Choosing N-representability conditions beyond P, Q and G: 5 electrons in 6 orbitals of BeGa at 2.24 Å

BeGa, with its nuclei 2.24 Å apart along z. We keep 5 electrons in 6 localized ROHF/def2-SVP orbitals of the doublet, and freeze the other 30. Filled in the mean field: 1 = s(Ga), 2 = σ(Be–Ga). Half filled: 3 = πx(Be–Ga). Empty: 4 = py(Be), 5 = πx*(Be–Ga), 6 = σ*(Be–Ga).

H = Σ h_pq E_pq + ½ Σ (pq|rs)(E_pq E_rs − δ_qr E_ps), where E_pq = a_p†a_q + b_p†b_q, and a and b annihilate up and down electrons. Our bounds are for this finite model, defined by these rounded integrals, with h_pq = h_qp, (pq|rs) = (qp|rs) = (rs|pq) and all others zero. All energies are in millihartree.
h11 = −1466, h22 = −1426, h33 = −1202, h44 = −1132, h55 = −1096, h66 = −1073, h12 = −169, h16 = 117, h26 = 40, h35 = 15
(11|11) = 356, (11|22) = 234, (11|33) = 253, (11|44) = 192, (11|55) = 251, (11|66) = 309, (22|22) = 350, (22|33) = 271, (22|44) = 336, (22|55) = 286, (22|66) = 276, (33|33) = 263, (33|44) = 245, (33|55) = 261, (33|66) = 255, (44|44) = 377, (44|55) = 273, (44|66) = 240, (55|55) = 281, (55|66) = 258, (66|66) = 310
(12|12) = 18, (13|13) = 32, (14|14) = 3, (15|15) = 34, (16|16) = 53, (23|23) = 38, (24|24) = 63, (25|25) = 32, (26|26) = 47, (34|34) = 8, (35|35) = 69, (36|36) = 14, (45|45) = 12, (46|46) = 19, (56|56) = 21
(11|12) = 18, (11|16) = 1, (11|26) = −49, (11|35) = −59, (22|12) = 27, (22|16) = −50, (22|26) = 34, (22|35) = 51, (33|12) = 22, (33|16) = −33, (33|26) = 1, (33|35) = 1, (44|12) = 9, (44|16) = −41, (44|26) = 62, (44|35) = 69, (55|12) = 11, (55|16) = −25, (55|26) = 19, (55|35) = 21, (66|12) = 24, (66|16) = −17, (66|26) = −25, (66|35) = −19
(12|16) = −24, (12|26) = −10, (12|35) = −7, (13|15) = −30, (13|23) = 13, (13|25) = 1, (13|36) = −9, (13|56) = 6, (14|24) = −6, (14|46) = −4, (15|23) = −15, (15|25) = −8, (15|36) = 3, (15|56) = −8, (16|26) = −3, (16|35) = −11, (23|25) = 28, (23|36) = 3, (23|56) = 25, (24|46) = 33, (25|36) = 14, (25|56) = 18, (26|35) = 47, (34|45) = 9

How cheaply can we bound the energy E of the lowest doublet to within 1? The variational 2-RDM (two-electron reduced density matrix) lower bound, or bootstrap, is a semidefinite program. Its unknowns are the one- and two-body moments (expectation values), and it minimizes ⟨H⟩ under conditions that the true state meets. The moments that it finds, the minimizer, need not be those of any state. They can be taken real, and averaged over spin rotations and the changes of orbitals' signs that leave H unchanged. For an open shell, averaging over rotations makes the program smaller but the bound weaker. We start with the sum rules ⟨N⟩ = 5, ⟨E_pq N⟩ = 5⟨E_pq⟩ and ⟨S²⟩ = ¾, and with ⟨O†O⟩ ≥ 0 for every O that removes two electrons (the P condition), adds two (Q) or moves one (G). At each step we try further conditions, going on to larger ones, up to a limit, if none gains much. We shortlist them by their results, and from that list keep the cheapest that meets the target, or else the cheapest that gains at least nine tenths as much as the best.

For orbital 1, say, n1 = E11, m1 = 2 − n1, q1 = n1 − 1, S1 is its spin, and z1, s1 and d1 project on zero, single and double occupation. A configuration lists the number of electrons in each orbital. The upper bound comes from a trial state, here the lowest doublet eigenvector, at −4434.07. Its main configurations, with their weights rounded down, are 221000 93.5%, 201200 2.0%, 210011 1.2%, 202010 0.56%, 201020 0.47%, 021002 0.34%. Numbers are computed in floating point unless they are called proved. Proved bounds are rounded outwards. Unproved energies and gains can be off by 1 in their last digit, as we round them so that they add up. Working uses the printed numbers, an expectation value given without working uses the unrounded moments, and a 0 may be a small number rounded.

Step 1. P, Q and G give −4445.73, which leaves a gap of 11.66. We show a few of the moments, rounded, in units of 10⁻⁴. We mostly pick ones that differ a lot from the trial state's, or that a test below depends on.
moment | meaning | trial state | minimizer
d6 | σ*(Be–Ga) doubly occupied | 60 | 154
m1 | holes in s(Ga) | 261 | 536
m1n6 | holes in s(Ga) times electrons in σ*(Be–Ga) | 188 | 634
m2n6 | holes in σ(Be–Ga) times electrons in σ*(Be–Ga) | 234 | 670
S3·S5 | spin correlation of πx(Be–Ga) and πx*(Be–Ga) | 0 | −118
S5·S6 | spin correlation of πx*(Be–Ga) and σ*(Be–Ga) | −45 | −66
E53 | an electron from πx(Be–Ga) to πx*(Be–Ga) | −117 | 54
Against the trial state, the minimizer changes the terms of H that move no electrons by +15.6. Among the others, it saves most on moving an electron from πx(Be–Ga) to πx*(Be–Ga) (−5.1), then two electrons from σ(Be–Ga) and πx(Be–Ga) to πx*(Be–Ga) and σ*(Be–Ga) (−5.1), then a pair from s(Ga) to σ*(Be–Ga) (−4.3).

Erdahl's T2 condition is ⟨O†O + OO†⟩ ≥ 0 for any sum O of products of a creator followed by two annihilators. The three-body terms cancel. The negative eigenvalues of the whole T2 matrix, over spin orbitals, add up to −14892 in those units, with most weight on products of the orbitals 5†16 (4%), 5†26 (4%), 6†35 (4%) and 3†16 (3%).

To find the numbered tests, we scan thousands of simple inequalities at the minimizer, and pick a few that it breaks, favouring short ones with a large estimated gain. For contrast, we sometimes add one that it meets.

(1) The spin of σ*(Be–Ga) can't pair fully with σ(Be–Ga) and πx*(Be–Ga) at once. They have spin j ≤ 1, and its product with a spin ½ is at least −(j + 1)/2. So S6·(S2 + S5) ≥ −s6.
⟨s6 + S2·S6 + S5·S6⟩ = 79 + (−54) + (−66) = −41, which is impossible. The trial state gives 44. Mixing in 41/85 ≈ 48% of the trial state would repair it, so alone it can close at most that much of the gap.

(2) An odd number of electrons in s(Ga), σ(Be–Ga) and σ*(Be–Ga) leaves a net spin. With Y = m1 + m2 − n6 − 1 and T = S1 + S2 + S6, Y + 2Tz is odd, so its square is at least 1, and averaging over rotations gives 3Y² + 4T² ≥ 3.
⟨Y²⟩ = ⟨1 − m1 − m2 + 3 n6 + 2 z1 + 2 z2 + 2 d6 + 2 m1m2 − 2 m1n6 − 2 m2n6⟩ = 10000 − 536 − 1082 + 3(388) + 2(204) + 2(462) + 2(154) + 2(294) − 2(634) − 2(670) = 9166
⟨T²⟩ = ⟨¾ s1 + ¾ s2 + ¾ s6 + 2 S1·S2 + 2 S1·S6 + 2 S2·S6⟩ = ¾(129) + ¾(157) + ¾(79) + 2(−35) + 2(−10) + 2(−54) ≈ 76
⟨3Y² + 4T² − 3⟩ = 3(9166) + 4(76) − 30000 = −2198, which is impossible. The trial state gives 381.

T2′ extends T2 by letting each of its two squares add its own single annihilators, on any of the same orbitals, to O. Braces limit O to some orbitals. Three sets in braces give the orbitals for each of O's three factors. Doublet or quartet limits O to that spin. We can ask that a few orbitals have a positive reduced density matrix, with only the electron numbers and spins that the other orbitals can complete. Its higher moments are new unknowns, shared with any other condition on those orbitals.
A condition's cost is its number of Lagrange multipliers: one for an equation or inequality, and r(r + 1)/2 for each spin block with r rows, which makes 2034 for P, Q and G. Its least eigenvalue is that of its matrix at the current minimizer, in the moments' units, with a row for each distinct product of operators. Its gain is the rise in the bound when we add it and solve again. A density matrix has a row for each allowed state. Higher moments are chosen to make the least eigenvalue as large as possible, even where kept conditions share them.
To search for good orbitals for a type of condition, we estimate the gains of many choices, solve with up to three of the most promising, and list the best. Other candidates may just take the orbitals of a numbered test. In all we solve with 15 conditions, and list 8.
condition | cost | least eigenvalue | gain
(1) alone | 1 | – | 0.12
(2) for every choice of orbitals | 20 | – | 0.54
quartet T2 on {3,5}†{1,6}{2,6} | 21 | −82 | 0.67
T2′ on {2}†{3}{2,3} | 29 | −40 | 0.04
T2 on {1,2} | 39 | −22 | 0.08
(1) for every choice of orbitals | 60 | – | 0.12
T2′ on {2,5} | 81 | −43 | 0.08
density matrix of {1,2,6} | 104 | −6.9 | 2.23
We keep the density matrix of {1,2,6}, and the gap falls to 9.43.

Step 2.
moment | meaning | trial state | minimizer
S2·S3 | spin correlation of σ(Be–Ga) and πx(Be–Ga) | −5 | 113
S3·S4 | spin correlation of πx(Be–Ga) and py(Be) | 0 | 97
S3·S5 | spin correlation of πx(Be–Ga) and πx*(Be–Ga) | 0 | −109
S4·S6 | spin correlation of py(Be) and σ*(Be–Ga) | 0 | 4
E53 | an electron from πx(Be–Ga) to πx*(Be–Ga) | −117 | 143

T1 is like T2, but for products of three annihilators. The negative eigenvalues of T1 add up to −2711, led by 156 (13%), 234 (11%), 135 (11%) and 136 (10%). Those of T2 add up to −12058, led by 5†25 (4%), 2†23 (4%), 5†16 (4%) and 3†16 (3%).

(3) While py(Be) holds one electron, the other orbitals have spin 0 or 1, to make ½ in all. Then S4·S = ½(S² + S4² − (S − S4)²) is ¾ or −¼. So S4·S ≤ ¾ s4.
⟨S4·S⟩ = ⟨¾ s4 + S1·S4 + S2·S4 + S3·S4 + S4·S5 + S4·S6⟩ = ¾(9) + (−1) + 0 + 97 + (−6) + 4 ≈ 101
⟨¾ s4 − S4·S⟩ = ¾(9) − 101 ≈ −94, which is impossible. The trial state gives 0.

(4) The spin of πx(Be–Ga) can couple to py(Be) only while that holds one electron, and S3·S4 is −¾ in a singlet and ¼ in a triplet. So S3·S4 ≤ ¼ s4.
⟨¼ s4 − S3·S4⟩ = ¼(9) − 97 ≈ −95, which is impossible. The trial state gives 0.

(5) Let T = S2 + S4, the spin of σ(Be–Ga) and py(Be), and R = S − T. They must couple to spin ½, so T·S = ½(S² + T² − R²) is 0 if T² = 0, and otherwise has these ranges: T² = ¾, −¼ to ¾; T² = 2, −½ to 1. So T² − T·S ≥ 0.
⟨T·R⟩ = ⟨S1·S2 + S2·S3 + S2·S5 + S2·S6 + S1·S4 + S3·S4 + S4·S5 + S4·S6⟩ = −56 + 113 + 63 + (−61) + (−1) + 97 + (−6) + 4 = 153
With T·S = T² + T·R, ⟨T² − T·S⟩ = ⟨−T·R⟩ = −153, which is impossible. The trial state gives 90.

We solve with 25 conditions, and list 12.
condition | cost | least eigenvalue | gain
(3) alone | 1 | – | 0.19
(3) for every choice of orbitals | 6 | – | 0.44
density matrix of {3,4} | 15 | −48 | 0.17
(5) for every choice of orbitals | 15 | – | 0.60
T2′ on {2}†{2}{3} | 22 | −72 | 0.08
(4) for every choice of orbitals | 30 | – | 0.57
T2 on {3,4} | 39 | −126 | 0.16
density matrix of {2,3,5} | 104 | −12 | 0.82
quartet T2 on {3,5,6}†{1,5,6}{2,5,6} | 171 | −71 | 0.73
T1 on {1,3,5,6} | 220 | −107 | 1.73
quartet T2 on {1,3,5,6}†{1,5,6}{2,5,6} | 300 | −82 | 1.24
T2 on {2,3,5} | 423 | −96 | 0.39
We keep T1 on {1,3,5,6}, and the gap falls to 7.70.

Step 3.
moment | meaning | trial state | minimizer
d4 | py(Be) doubly occupied | 238 | 333
d5 | πx*(Be–Ga) doubly occupied | 85 | 168
S2·S3 | spin correlation of σ(Be–Ga) and πx(Be–Ga) | −5 | 109
S3·S4 | spin correlation of πx(Be–Ga) and py(Be) | 0 | 87
E62E53 | electrons from σ(Be–Ga) to σ*(Be–Ga) and from πx(Be–Ga) to πx*(Be–Ga) | −1440 | −1813

The negative eigenvalues of T1 add up to −2030, led by 156 (12%), 234 (11%), 125 (10%) and 126 (10%). Those of T2 add up to −9398, led by 5†25 (5%), 2†23 (4%), 5†16 (3%) and 4†25 (3%).

(6) W = S4·S5 − 2 S3·S4 vanishes unless py(Be) has an unpaired electron. If only orbital 5 has one too, W ≥ −¾, and if only 3 has, W ≥ −½. If both have, W is −¼ in the quartet and ¼ ± ½√7 in the doublets. So, rounding down, W ≥ −(9/8) s4.
⟨(9/8) s4 + S4·S5 − 2 S3·S4⟩ = (9/8)(7) + (−3) − 2(87) ≈ −169, which is impossible. The trial state gives 0.

(7) The spin of σ(Be–Ga) can couple to πx*(Be–Ga) only while that holds one electron. So S2·S5 ≤ ¼ s5.
⟨¼ s5 − S2·S5⟩ = ¼(124) − 60 = −29, which is impossible. The trial state gives 31. So alone it can close at most 29/60 ≈ 48% of the gap.

We solve with 21 conditions, and list 11.
condition | cost | least eigenvalue | gain
(7) alone | 1 | – | 0.12
T2 on {3,4} | 39 | −113 | 0.09
T2′ on {2,5} | 81 | −49 | 0.10
(6) for every choice of orbitals | 120 | – | 0.14
quartet T2 on {1,3,5,6}†{1,5,6}{2,5,6} | 300 | −61 | 0.78
quartet T2 on {2,3,5,6}†{1,5,6}{3,5,6} | 300 | −53 | 0.57
density matrices of {1,2,5}, {2,3,5} and {2,4,5} | 312 | −10 | 0.86
T2′ on {5,6}†{1,2}{5,6} | 336 | −69 | 0.39
quartet T2 on {1,3,5,6}†{1,3,5,6}{2,3,5,6} | 820 | −77 | 1.20
density matrix of {2,3,5,6} | 846 | −4.7 | 2.92
T1 on {1,2,3,5,6} | 875 | −143 | 2.53
We keep the density matrix of {2,3,5,6}, and the gap falls to 4.78.

Step 4.
moment | meaning | trial state | minimizer
d4 | py(Be) doubly occupied | 238 | 307
n4 | electrons in py(Be) | 476 | 627
S3·S4 | spin correlation of πx(Be–Ga) and py(Be) | 0 | 80
E42² | a pair from σ(Be–Ga) to py(Be) | −2791 | −3115
E51E32 | electrons from s(Ga) to πx*(Be–Ga) and from σ(Be–Ga) to πx(Be–Ga) | 578 | 1067
Against the trial state, the minimizer changes the terms of H that move no electrons by +7.4. Among the others, it saves most on moving a pair from σ(Be–Ga) to py(Be) (−2.0), then two electrons from s(Ga) and σ(Be–Ga) to πx(Be–Ga) and πx*(Be–Ga) (−1.5), then an electron from πx(Be–Ga) to πx*(Be–Ga) (−1.5).

The negative eigenvalues of T1 add up to −931, led by 156 (18%), 136 (13%), 234 (9%) and 126 (8%). Those of T2 add up to −3891, led by 4†34 (5%), 5†24 (4%), 2†16 (4%) and 4†25 (4%).

(8) An odd number of electrons in πx(Be–Ga) leaves a net spin. With Y = q3 and T = S3 − 2 S4, Y + 2Tz is odd, so 3Y² + 4T² ≥ 3.
⟨Y²⟩ = ⟨1 − s3⟩ = 10000 − 9639 = 361
⟨T²⟩ = ⟨¾ s3 + 3 s4 − 4 S3·S4⟩ = ¾(9639) + 3(12) − 4(80) ≈ 6945
⟨3Y² + 4T² − 3⟩ = 3(361) + 4(6945) − 30000 = −1137, which is impossible. The trial state gives 0.

(9) An orbital that is empty or doubly occupied acts as a spin ½ (Anderson's pseudospin), which adding a pair flips. W = ¼[(n4 − 1)(n5 − 1) + (E45² + E54²)] is a product of the pseudospins of py(Be) and πx*(Be–Ga). It is ¼ or −¾ if neither is singly occupied, and otherwise 0. So W ≤ ¼(1 − s5).
⟨¼(1 − s5) − W⟩ = ⟨¼ n4 + ½ d5 − ¼ n4n5 − ½ E54²⟩ = ¼(627) + ½(116) − ¼(148) − ½(311) = 22.25, so it holds. The trial state gives 37.

We solve with 19 conditions, and list 12. From a long list like this one we also drop some at random, but never the best of all.
condition | cost | least eigenvalue | gain
density matrix of {3,4} | 15 | −39 | 0.13
(8) for every choice of orbitals | 30 | – | 0.10
(9) for every choice of orbitals | 30 | – | 0.00
T2 on {3,4} | 39 | −102 | 0.12
T2′ on {3,4} | 81 | −103 | 0.12
density matrices of {1,3,4}, {2,3,4}, {3,4,5} and {3,4,6} | 416 | −10 | 0.21
quartet T2 on {2,3,5,6}†{1,3,5,6}{2,3,5,6} | 820 | −34 | 0.33
T1 on {1,2,3,5,6} | 875 | −46 | 1.22
quartet T2 on {1,2,3,5,6} | 1275 | −44 | 0.70
density matrices of {1,2,3,4} and {1,2,3,5} | 1692 | −2.8 | 2.27
T2′ on {1,2,4}†{3,5}{1,2,4,6} | 2130 | −111 | 0.36
all of T1 | 2695 | −58 | 1.72
We keep the density matrices of {1,2,3,4} and {1,2,3,5}, and the gap falls to 2.51.

Step 5.
moment | meaning | trial state | minimizer
m1 | holes in s(Ga) | 261 | 341
n4 | electrons in py(Be) | 476 | 594
m1m2 | holes in s(Ga) times holes in σ(Be–Ga) | 79 | 180
E21 | an electron from s(Ga) to σ(Be–Ga) | 257 | 302
E53 | an electron from πx(Be–Ga) to πx*(Be–Ga) | −117 | −102

The negative eigenvalues of T1 add up to −225, led by 136 (38%), 156 (28%), 224 (5%) and 116 (4%). Those of T2 add up to −699, led by 1†16 (7%), 1†13 (6%), 6†36 (6%) and 6†26 (4%).

We solve with 7 conditions, and list 4.
condition | cost | least eigenvalue | gain
T2′ on {2,4,6} | 606 | −6.8 | 0.01
quartet T2 on {1,2,3,4,5,6}†{1,4,5,6}{2,4,5,6} | 1830 | −2.8 | 0.01
T2′ on {1,2,3,5,6}†{1,3}{3,5,6} | 2470 | −13 | 0.05
all of T1 | 2695 | −30 | 0.82
We keep all of T1, and the gap falls to 1.69.

Step 6.
moment | meaning | trial state | minimizer
d4 | py(Be) doubly occupied | 238 | 261
m1 | holes in s(Ga) | 261 | 332
n4 | electrons in py(Be) | 476 | 542
E61² | a pair from s(Ga) to σ*(Be–Ga) | −1179 | −1315
E43E54 | electrons from πx(Be–Ga) to py(Be) and from py(Be) to πx*(Be–Ga) | 40 | 11

The negative eigenvalues of T2 add up to −321, led by 4†45 (13%), 4†34 (11%), 6†36 (7%) and 2†23 (6%).

(10) This tests the amplitude for moving an electron from πx(Be–Ga) to πx*(Be–Ga) with the T2 operators u = E43a4, v = E45a4, w = n4a3 and x = n4a5, writing (u,v) for ⟨u†v + vu†⟩.
(u,u) = ⟨n4 − d4 − 2 S3·S4⟩ = 542 − 261 − 2(0) = 281
(v,v) = ⟨n4 − d4 − 2 S4·S5⟩ = 542 − 261 − 2(−13) = 307
(w,w) = ⟨n4 + 2 d4⟩ = 542 + 2(261) = 1064
(x,x) = ⟨n4 + 2 d4⟩ = 542 + 2(261) = 1064
(u,v) = ⟨½ E53n4 + E43E54⟩ = ½(−114) + 11 = −46
(u,w) = ⟨−½ n4 − d4⟩ = −½(542) − 261 = −532
(u,x) = 0
(v,w) = 0
(v,x) = ⟨−½ n4 − d4⟩ = −½(542) − 261 = −532
(w,x) = 0
For O = 6u + 4v + 3w + 2x, (O,O) = 36(281) + 16(307) + 9(1064) + 4(1064) + 48(−46) + 36(−532) + 24(0) + 24(0) + 16(−532) + 12(0) = −1012, which is impossible. The trial state gives 0.

We solve with 17 conditions, and list 11.
condition | cost | least eigenvalue | gain
density matrix of {3,4,5} | 104 | −1.5 | 0.03
density matrices of all pairs | 225 | 0.37 | 0.00
density matrices of {1,3,6}, {1,4,5}, {2,4,6} and {3,4,5} | 416 | −1.5 | 0.18
T2 on {3,4,5} | 423 | −14 | 0.01
quartet T2 on {4,6}†{1,2,3,4,5}{2,3,4,5,6} | 465 | −11 | 0.01
T2′ on {3,4,5} | 606 | −15 | 0.01
T2 on {4,5,6}†{2,3,4}{3,4,5,6} | 2208 | −15 | 0.01
T2′ on {1,2,5,6}†{1,2,3}{2,3,6} | 2511 | −18 | 0.13
quartet T2 | 4095 | −11 | 0.03
T2′ on {1,2,5,6}†{1,2,3,5}{1,2,3,5,6} | 6491 | −25 | 0.38
T2′ on {1,2,3,5,6}†{1,2,3}{1,2,3,5,6} | 7705 | −30 | 0.76
We keep T2′ on {1,2,3,5,6}†{1,2,3}{1,2,3,5,6}, and the gap falls to 0.93.

These six additions cost 13262, and meet the target. Leaving out each addition in turn would lose 0.01, 0.00, 0.09, 0.57, 0.25 and 0.76. So T1 on {1,3,5,6}, the costliest that the target can spare, could now be dropped, which would save 220 and leave a gap of 0.93. For comparison, P, Q and G would leave 4.24 with all of T1 at a cost of 2695, or 0.46 with all of T2′ at a cost of 30201.

For the member of the multiplet with Sz = S, which S₊ annihilates, instead of the average over rotations, P, Q and G alone would cost 5772 and leave an energy gap of 4.68.

For the conditions that we kept, the Lagrange multipliers write H as a constant plus terms with nonnegative expectation values (a sum-of-squares certificate, too long to print). Rounding them and the trial state, checking in exact arithmetic and rounding the result outwards proves −4435.01 ≤ E ≤ −4434.06.
Evaluating the certificate in the trial state shows where the remaining gap is, rounded so as to add up: 0.08 in P, 0.03 in Q, 0.13 in G, 0.01 in the density matrix of {1,2,6}, 0.06 in the density matrix of {2,3,5,6}, 0.15 in the density matrices of {1,2,3,4} and {1,2,3,5}, 0.13 in all of T1 and 0.34 in T2′ on {1,2,3,5,6}†{1,2,3}{1,2,3,5,6}. The other condition has under 0.01.